Bounds on the torsion barrier of aminoborane

H₂BNH₂ has the twofold axis z pointing from B to N, and its two ends twisted by τ from the planar (yz) form. The geometries, and the symmetries whose lowest states are wanted, are (each labelled in its own group):
τ | B–H | B–N | N–H′ | ∠HBN | ∠H′NB | state | configuration
0° | 1.21 Å | 1.39 Å | 1.01 Å | 119° | 123° | ¹A₁ in C₂v | 1b₂² 5a₁² 2b₂² 1b₁²
45° | 1.21 Å | 1.41 Å | 1.01 Å | 120° | 123° | ¹A in C₂ | 1b² 5a² 2b² 3b²
90° | 1.22 Å | 1.45 Å | 1.01 Å | 122° | 123° | ¹A₁ in C₂v | 1b₁² 5a₁² 1b₂² 2b₂²

At each geometry Ĥ is the Coulomb Hamiltonian of 8 electrons (8 more are frozen) in 8 orbitals: the highest occupied orbitals of restricted Hartree–Fock in cc-pVDZ, and the virtual combinations that complete the STO-3G space by largest overlap, less the highest 2. Its rounded integrals define a finite-basis problem, not the continuum one. Bound the energy differences, in mEh, from k Lanczos steps on each Hartree–Fock (HF) determinant. Bounds are rounded outwards. Widths are taken from the printed bounds; other table entries, intermediate steps and diagnostics use unrounded values.

As exceptions, Ritz differences, bounds on differences and percentages based on them come from bounds that are already rounded. The percentage after “at least” is rounded down.

Count each spectrum from its own HF energy (−81.499 Eh at 0°), so that the first Lanczos element is a₁ = 0. Later diagonal elements are a_k, and off-diagonal ones b_k. β is the second level rounded down, proved by an untimed Cholesky factorization of the whole matrix with its lowest state lifted. Percentages are the largest uncertified weights of excitations.
τ | HF energy | states | second level | β | largest part of b₁² | b₁ | a₂ | b₂
0° | 0 | 480 | 90% 1b₁ → 2b₁ | 403 | 18% 1b₂² → 3b₂² | 202.17 | 1602.98 | 409.99
45° | 24.23946 | 900 | 87% 3b → 4b | 271 | 20% 1b² → 5b² | 193.12 | 1656.09 | 389.56
90° | 54.23506 | 480 | 79% 1b₁ → 2b₁ | 551 | 44% 1b₁² → 3b₁² | 191.57 | 1783.96 | 324.71

The lowest Ritz value U is an upper bound, and Temple's U − σ²/(β − U) a lower one. Lehmann's, the best from the same moments, is the lowest level after adding the diagonal element that makes β an eigenvalue. Take k = 2. At 0°, U = 1602.98/2 − √(1602.98²/4 + 202.17²) ≈ −25.10, with the residual σ = 409.99×25.10/√(202.17² + 25.10²) = 50.51, so Temple gives −25.10 − 50.51²/428.10 ≈ −31.1. Lehmann's extra element is 403 + 409.99²/(1602.98 − 403 + 202.17²/403) = 532.2, which gives −30.7. At 90°, U = 1783.96/2 − √(1783.96²/4 + 191.57²) ≈ −20.34, with the residual σ = 324.71×20.34/√(191.57² + 20.34²) = 34.28, so Temple gives −20.34 − 34.28²/571.34 ≈ −22.4. Lehmann's extra element is 551 + 324.71²/(1783.96 − 551 + 191.57²/551) = 632.1, which gives −22.4.

To enclose the difference between 90° and 0° (uncertified, 60.11), start from that of the HF energies, add a bound on the first one's correlation energy, and subtract the opposite bound on the second's. The correlation energies shown use Lehmann's bound:
k | ms | correlation, 0° | correlation, 90° | Ritz difference (no bound) | Temple | Lehmann | width/difference
1 | 0.4 | [−101.5, 0] | [−66.7, 0] | 54.2 | [−12.5, 155.8] | [−12.5, 155.8] | 2.8
2 | 0.6 | [−30.7, −25.1] | [−22.4, −20.3] | 59.0 | [56.9, 65.1] | [56.9, 64.7] | 0.13
3 | 0.7 | [−27.5, −26.3] | [−21.27, −20.90] | 59.64 | [59.13, 61.24] | [59.26, 60.84] | 0.026
4 | 0.9 | [−27.02, −26.69] | [−21.079, −21.031] | 59.89 | [59.834, 60.455] | [59.846, 60.225] | 0.0063
6 | 1 | [−26.930, −26.887] | [−21.054, −21.050] | 60.07 | [60.066, 60.228] | [60.068, 60.116] | 0.00080

Against the uncertified −26.925 and −21.0522, the printed upper bounds at k = 4 are off by 0.235 and 0.0212, which cancel to 0.2138 in their difference. In the enclosure they add, along with Lehmann's 0.095 and 0.0268, to 0.378 before its own rounding. The first row to prove that 90° lies above 0° is k = 2. Correlation within this space raises the difference by at least 10%.

τ | largest weights (uncertified) | correlation, k = 6 | above 0° | kJ/mol | CCSD(T), kJ/mol
0° | 98% RHF | [−26.930, −26.887] | 0 | 0 | 0
45° | 98% RHF | [−23.648, −23.577] | [27.478, 27.593] | [72.14, 72.45] | 67.3
90° | 99% RHF | [−21.054, −21.050] | [60.068, 60.116] | [157.70, 157.84] | 162.9

No other symmetry of the same spin in this space falls below these bounds. So in this model any path from 0° through the 90° geometry climbs at least 157.70 kJ/mol; other paths are not bounded. The last column, uncertified, correlates the valence electrons in all of cc-pVDZ. It puts 90° 3.3% above the middle of its interval.